An image state above a dielectric film in a pressing field

A film of thickness d = 20 and permittivity 3 lies on a metal, so v = 0.125/z + 0.1875Σ (−0.5)ⁿ⁻¹/(z + 20n) over n ≥ 1. In atomic units H = −½ d²/dz² + V on the continuum z > 0, with a hard wall at 0 and V = −v + 0.0002z. Enclose E, the third level.

Bounds are rounded outwards (lower ones down, upper ones up), and coefficients so as to raise the parabola. Gaps and percentages come from the printed numbers.

Near 0, v ≈ 0.125/z + 0.007602, and far out v ≈ 0.25/z − (5/3)/z². Since V ≥ −0.25/z, the Coulomb level with two nodes, n = 3, gives E ≥ −0.25²/(2·3²) = −1/288. V is concave in z², so it lies below the parabola −0.002081 + 0.000003075z² that touches at z = 47. Its frequency is ω = √0.00000615, so E ≤ −0.002081 + 5.5ω ≤ 0.011559.

Some values, each from the unrounded v:
z | z·v | V | parabola
1 | 0.132 | −0.132 | −0.00208
4 | 0.150 | −0.0367 | −0.00203
10 | 0.174 | −0.0154 | −0.00177
20 | 0.196 | −0.00580 | −8.51e-4
30 | 0.208 | −9.48e-4 | 6.87e-4
40 | 0.216 | 0.00259 | 0.00284
60 | 0.226 | 0.00824 | 0.00899
100 | 0.235 | 0.0177 | 0.0287
200 | 0.242 | 0.0388 | 0.121

Temple's E ≥ ⟨H⟩ − variance/(ρ − ⟨H⟩) needs a floor ρ under all but three levels. Counting nodes in a staircase below V gives ρ = 0.01207.

Lehmann's and Ritz's bounds from z (1 + (α − 0.125)z)exp(−αz), with a geometric sequence of α chosen afresh in each row. The moments (uncertified) are Ritz's, and the variance is that of the mixture with the highest Temple bound. Gaps are relative to the last ⟨v⟩.
functions | first α | ratio | ⟨z⟩ | ⟨v⟩ | variance | lower | upper | gap/⟨v⟩ | seconds, given the α
3 | 0.089 | 1.2 | 53.2 | 0.00596 | 5.6e-6 | 0.0070 | 0.0088 | 0.23 | 0.03
4 | 0.1 | 1.3 | 44.2 | 0.00747 | 1.9e-6 | 0.00745 | 0.00792 | 0.060 | 0.02
5 | 0.08 | 1.2 | 41.4 | 0.00776 | 6.2e-7 | 0.007630 | 0.007727 | 0.012 | 0.05
7 | 0.1 | 1.2 | 40.5 | 0.00788 | 5.3e-8 | 0.0076828 | 0.0076927 | 0.0013 | 0.04
10 | 0.09 | 1.2 | 40.4 | 0.00789 | 9.0e-9 | 0.0076893 | 0.0076911 | 2.3e-4 | 0.04
14 | 0.06 | 1.2 | 40.4 | 0.00789 | 1.9e-10 | 0.007690814 | 0.007690855 | 5.2e-6 | 0.05
19 | 0.05 | 1.2 | 40.4 | 0.00789 | 1.4e-11 | 0.0076908494 | 0.0076908526 | 4.1e-7 | 0.1

So 0.0076908494 ≤ E ≤ 0.0076908526. Half of the variance comes from z < 74 with three functions, and from z < 110 with 19. Relative to ⟨v⟩, the earlier lower bound falls short of the best upper one by 141% (Coulomb).

Varying the pressing field:
the pressing field | parabola | lower | upper
0.00007 | 0.004622 | 0.0018602 | 0.0018603
0.00014 | 0.008593 | 0.0051631 | 0.0051633
0.0002 | 0.011559 | 0.0076908 | 0.0076909
0.00028 | 0.015147 | 0.0107867 | 0.0107869
0.00056 | 0.02589 | 0.0201936 | 0.0201940